Quantum Max Cut on a graph with 8 vertices and 12 edges

On 8 qubits, hᵢⱼ = (1 − SWAPᵢⱼ)/2 projects on a singlet. Bound the top eigenvalue λ of Σ hᵢⱼ over the 12 edges 1–2, 1–4, 2–3, 2–4, 3–4, 3–6, 4–5, 5–6, 5–7, 6–7, 6–8, 7–8.

Bounds are rounded outwards (lower ones down, upper ones up). Percentages come from the printed bounds, and the share of λ that the matching achieves is rounded down.

Any state's score bounds λ from below. A maximum cut, {1,3,5,8} | {2,4,6,7}, misses 2–4, 6–7, and scores 10/2 as a product state. Singlets on the matching 1–4, 2–3, 5–7, 6–8 leave 1/4 on the other edges, and score 4 + 8/4 = 6.

From above, a star of d edges has Σh ≤ (d+1)/2, so the positive parts of 2⟨h⟩ − 1 form a fractional matching. Its dual, yᵢ + yⱼ ≥ 1 with y = 1 on {2,4,6,7} (0 elsewhere), gives λ ≤ (12 + 4)/2 = 8.

Squares of Hermitian operators are nonnegative, and expand by h² = h and {hᵢⱼ, hᵢₖ} = (hᵢⱼ + hᵢₖ − hⱼₖ)/2. Images are under (1 8)(2 7)(3 5)(4 6).
  (2 − (h₂₃ + h₃₄ + h₃₆))² = 4 − 2(h₂₃ + h₃₄ + h₃₆) − 0.5(h₂₄ + h₂₆ + h₄₆), weight 3, 2 images
  (3 − 2(h₁₂ + h₁₄ + h₂₄))² = 9 − 6(h₁₂ + h₁₄ + h₂₄), weight 1, 2 images
The weighted sum is ≥ 0, with constant 2×3×4 + 2×9 = 42. Dropping non-edges, each coefficient of −h should reach 6:
  1–2, 7–8: 6
  1–4, 6–8: 6
  2–3, 5–7: 3×2 = 6
  2–4, 6–7: 3×0.5 + 6 = 7.5
  3–4, 5–6: 3×2 = 6
  3–6, 4–5: 3×2 = 6
So λ ≤ 42/6 = 7.

Diagonalization certifies 6.83901 ≤ λ ≤ 6.83902. Measured from the lower end, the stars are 17% off and these squares 2.4%. At level k of a hierarchy, a semidefinite program finds the best sum of squares of degree-k polynomials in Paulis or swaps:
  Pauli level 1 (16 moments): λ ≤ 9.0001, 32% off
  swap level 1 (130 moments): λ ≤ 6.8710, 0.47% off
  Pauli level 2 (130 moments): λ ≤ 6.8405, 0.022% off
  swap level 1 plus products of two edges (318 moments, 0.2 s): λ ≤ 6.83903, <0.001% off

Uncertified ⟨h⟩ at swap level 1 (in brackets, the top eigenstate), for one edge of each symmetry class: 0.81 (0.84) on 1–2, 0.62 (0.60) on 1–4, 0.65 (0.62) on 2–3, 0.05 (0.04) on 2–4, 0.66 (0.69) on 3–4, 0.64 (0.62) on 3–6.

Total spin 4 scores 0. For each lower total spin S, the top eigenvalue, and its bound from swap level 1 with ⟨hS²⟩ = S(S+1)⟨h⟩ imposed:
  S = 3, irrep [7,1], dimension 8 − 1 = 7: x/2 ≈ 2.866, where x² − 8x + 13 = 0; bound 2.867
  S = 2, irrep [6,2], dimension 28 − 8 = 20: 5.021; bound 5.075
  S = 1, irrep [5,3], dimension 56 − 28 = 28: 6.083; bound 6.289
  S = 0, irrep [4,4], dimension 70 − 56 = 14: 6.839; bound 6.860
Only S = 0 has a bound reaching λ.

By the printed squares alone, the matching achieves 6/7 ≥ 85.7% of λ.